Choosing moments to bound the energy of a C₁₀H₁₀ non-Kekulé diradical with one pentagon in the Pariser–Parr–Pople model

The molecule is C₁₀H₁₀, with the SMILES [CH2]C=CC([CH2])=C1C=CC=C1. Its 10 carbons, numbered in that order, have one π orbital each, and the 10 bonds are 1–2–3–4–5, 6–7–8–9–10, 4–6 and 6–10. The Hamiltonian is H = −t Σ hᵢⱼ + U Σ nᵢ↑nᵢ↓ + Σ Vᵢⱼ(nᵢ − 1)(nⱼ − 1), where hᵢⱼ = Σσ (c†ᵢσ cⱼσ + h.c.) hops along a bond. Here t = 2.4 eV and U = 8 eV. The geometry is idealized as flat, with bonds of 1.4 Å, regular rings, radial bonds from the rings and 120° angles in the chains; 1–2–3–4, 2–3–4–6 and 3–4–6–7 are trans. The last sum has each pair of atoms once. At r Å apart, Vᵢⱼ is the screened form U/(2√(1 + 0.6117r²)) rounded to 0.01 eV, which at the shortest distances gives 2.70 eV at 1.40 Å, 1.97 eV at 2.265 Å and 1.87 eV at 2.42 Å.

E₀ is the lowest energy of this finite lattice model with 10 π electrons. Which of 11 families of constraints raise a lower bound on it most cheaply?

Bounds are rounded outwards (lower ones down, upper ones up). Unless stated otherwise, gaps and percentages come from the printed numbers.

The Hückel levels are −5.369, −4.067, −2.749, −1.483, −1.123, 0, 2.241, 3.577, 3.883 and 5.091 eV, so 10 free electrons close a shell below a gap of 1.123 eV, at a total of −29.58 eV. With the interaction, the best determinant found, with Sᶻ = 1, gives E₀ ≤ −16.257 eV, and a Lanczos vector of spin 1 over 63,504 determinants gives E₀ ≤ −17.900 eV. Their difference, 1.643 eV, serves as the correlation energy.

A ground state makes the matrix ⟨A†B⟩ positive semidefinite for A, B in any list of operators, and has ⟨A†(Σnᵢ − 10)⟩ = 0, so the least ⟨H⟩ under these conditions is a lower bound. The first list has 1, cᵢσ, nᵢ, nᵢ↑nᵢ↓, cᵢ↑cᵢ↓, the spins Sᵢ and their adjoints. Averaging over spin rotations leaves 335 unknown moments, and the bound is −28.300 eV. No state has the optimal moments found. They make atom 2 empty, single and double with probabilities p₀ = 0.000, p₁ = 1.000 and p₂ = 0.000, for which Cauchy–Schwarz limits √(⟨h₁₂⟩² + ⟨h₂₃⟩²) to √(8p₁)(√p₀ + √p₂) = 0.00, yet they have √(1.546² + 1.199²) = 1.96.

At atom 4 the equations of motion are
  [c₄↑, H] = −2.4c₃↑ − 2.4c₅↑ − 2.4c₆↑ + 8n₄↓c₄↑ + φc₄↑,
  [n₄↓c₄↑, H] = 8n₄↓c₄↑ + φn₄↓c₄↑ − 2.4(n₄↓c₃↑ − S⁻₄c₃↓ + c†₃↓c₄↑c₄↓) − 2.4(n₄↓c₅↑ − S⁻₄c₅↓ + c†₅↓c₄↑c₄↓) − 2.4(n₄↓c₆↑ − S⁻₄c₆↓ + c†₆↓c₄↑c₄↓),
where φ = 2.7(n₃ − 1) + 2.7(n₅ − 1) + 2.7(n₆ − 1) + 1.87(n₂ − 1) + … is the potential of the other atoms.
They suggest some of these 11 candidates, each taken together with adjoints, spin-rotated images and i ↔ j:
- Hubbard operators: nᵢ↓cᵢ↑ on the 10 atoms
- hops: Σσ c†ᵢσ cⱼσ on the 10 bonds
- spin-flip hops: c†ᵢ↑cⱼ↓ on the 10 bonds
- spin-dressed electrons: Sᶻᵢcⱼ↑ + S⁻ᵢcⱼ↓ on the 10 bonds
- pair-dressed holes: c†ⱼ↓cᵢ↑cᵢ↓ on the 10 bonds
- spin twists: Sᵢ×Sⱼ on the 10 bonds
- assisted hops: Σσ (nᵢ,−σ − ½)c†ᵢσ cⱼσ on the 10 bonds
- distant charge dressings: nᵢcₖ↑ on the 12 pairs i, k two bonds apart
- distant pair dressings: c†ₖ↓cᵢ↑cᵢ↓ on the 12 pairs i, k two bonds apart
- two-site density matrices: ρ ⪰ 0 on the 10 bonds
- three-site density matrices: ρ ⪰ 0 on the 12 connected triples

Each round tries every candidate left. The table gives the share of the remaining gap that it closes, and in brackets the moments that it adds. Of those that close at least 2% and a third of the round's largest share, the best per added moment is kept. A row ends when its family is kept. We stop after six rounds. Figures for sets whose bounds aren't printed use unrounded values.

candidate | round 1 | round 2 | round 3 | round 4 | round 5 | round 6
Hubbard operators | 71% (135) | 60% (105)
hops | 42% (270) | 27% (250) | 10% (250) | 23% (250)
spin-flip hops | 0.3% (190) | 15% (170) | 0.5% (170) | 3% (146) | 12% (122)
spin-dressed electrons | 0% (358) | 34% (328) | 43% (488)
pair-dressed holes | 41% (336) | 18% (316) | 7% (476) | 5% (752) | 10% (728) | 8% (728)
spin twists | 0% (45) | 14% (45) | 0.2% (45) | 3% (45) | 8% (45) | 3% (111)
assisted hops | 38% (746) | 22% (716) | 4% (704) | 4% (704) | 10% (944) | 12% (944)
distant charge dressings | 3% (467) | 3% (467) | 18% (611) | 17% (994) | 16% (942) | 18% (942)
distant pair dressings | 1% (438) | 4% (438) | 10% (606) | 5% (942) | 6% (932) | 6% (932)
two-site density matrices | 31% (30)
three-site density matrices | 65% (882) | 50% (852) | 34% (816) | 30% (684) | 34% (612) | 25% (612)

round | added | moments | largest block | seconds for the kept set | E₀ ≥ | gap/correlation energy
1 | two-site density matrices | 365 | 20 | 0.1 | −25.119 | 439%
2 | Hubbard operators | 470 | 20 | 0.2 | −20.768 | 175%
3 | spin-dressed electrons | 958 | 40 | 0.6 | −19.532 | 99%
4 | hops | 1208 | 40 | 0.9 | −19.157 | 77%
5 | spin-flip hops | 1330 | 40 | 1.2 | −19.001 | 67%
6 | three-site density matrices | 1942 | 40 | 2.8 | −18.726 | 50%

The spin-dressed electrons work together with the two-site density matrices: they raise the bound by under 0.001 eV in round 1, but by 2.484 eV in round 2. Once the Hubbard operators are in, the gain from hops falls from 1.959 eV to 0.287 eV. Leaving one family out of the final set multiplies its gap by 1.00 (two-site density matrices), 1.28 (Hubbard operators), 1.72 (spin-dressed electrons), 1.37 (hops), 1.01 (spin-flip hops) and 1.33 (three-site density matrices).

Here are some uncertified moments of the optima found, beside the trial state's. Some spin correlations are left out.

moment | round 1 | round 2 | round 6 | trial state
⟨n₁⟩ | 0.984 | 0.999 | 0.980 | 0.993
⟨n₂⟩ | 1.010 | 0.996 | 0.988 | 0.996
⟨n₃⟩ | 0.974 | 0.993 | 0.972 | 0.991
⟨n₄⟩ | 0.998 | 0.985 | 0.966 | 0.975
⟨n₅⟩ | 0.988 | 0.993 | 0.969 | 0.979
⟨n₁↑n₁↓⟩ | 0.063 | 0.090 | 0.100 | 0.108
⟨n₂↑n₂↓⟩ | 0.076 | 0.154 | 0.154 | 0.159
⟨n₃↑n₃↓⟩ | 0.050 | 0.114 | 0.125 | 0.132
⟨n₄↑n₄↓⟩ | 0.048 | 0.161 | 0.158 | 0.169
⟨n₅↑n₅↓⟩ | 0.043 | 0.076 | 0.082 | 0.088
⟨h₁₂⟩ | 1.378 | 1.400 | 1.352 | 1.401
⟨h₂₃⟩ | 1.310 | 1.154 | 1.126 | 1.069
⟨h₃₄⟩ | 1.114 | 1.001 | 0.990 | 0.939
⟨h₄₅⟩ | 1.146 | 1.270 | 1.188 | 1.189
⟨h₄₆⟩ | 1.049 | 0.849 | 0.891 | 0.920
⟨S₁·S₂⟩ | – | – | −0.353 | −0.376
⟨S₂·S₃⟩ | – | – | −0.250 | −0.225
⟨S₃·S₄⟩ | – | – | −0.188 | −0.169
⟨S₄·S₅⟩ | – | – | −0.275 | −0.276

The mean occupations per one-electron orbital, each rounded on its own, are:

level | round 1 | round 2 | round 6 | trial state
−5.369 | 1.994 | 1.979 | 1.967 | 1.947
−4.067 | 1.989 | 1.959 | 1.938 | 1.923
−2.749 | 1.991 | 1.894 | 1.874 | 1.856
−1.483 | 1.524 | 1.533 | 1.549 | 1.871
−1.123 | 1.687 | 1.435 | 1.476 | 1.012
0.000 | 0.730 | 0.955 | 0.836 | 0.999
2.241 | 0.064 | 0.122 | 0.132 | 0.157
3.577 | 0.008 | 0.051 | 0.082 | 0.095
3.883 | 0.001 | 0.046 | 0.089 | 0.084
5.091 | 0.012 | 0.025 | 0.058 | 0.056

With the multipliers checked in interval arithmetic, the families kept give −18.726 ≤ E₀ ≤ −17.900 eV. For the plain Hubbard model on the same graph, in units of t, here is the bracket with the first list and Hubbard operators, and the share of it that one more family closes.

model | Hubbard, U = 1t | Hubbard, U = 2t | Hubbard, U = 4t
E₀ ≤ | −9.892 | −7.889 | −5.386
E₀ ≥ | −10.192 | −8.711 | −6.616
hops | 0% | 0% | 0%
spin-flip hops | 0% | 0% | 0%
spin-dressed electrons | 65% | 56% | 54%
pair-dressed holes | 9% | 6% | 6%
spin twists | 0% | 0% | 0%
assisted hops | 0% | 0% | 0%
distant charge dressings | 20% | 8% | 4%
distant pair dressings | 14% | 5% | 2%
two-site density matrices | 0.1% | 0% | 0%
three-site density matrices | 49% | 31% | 32%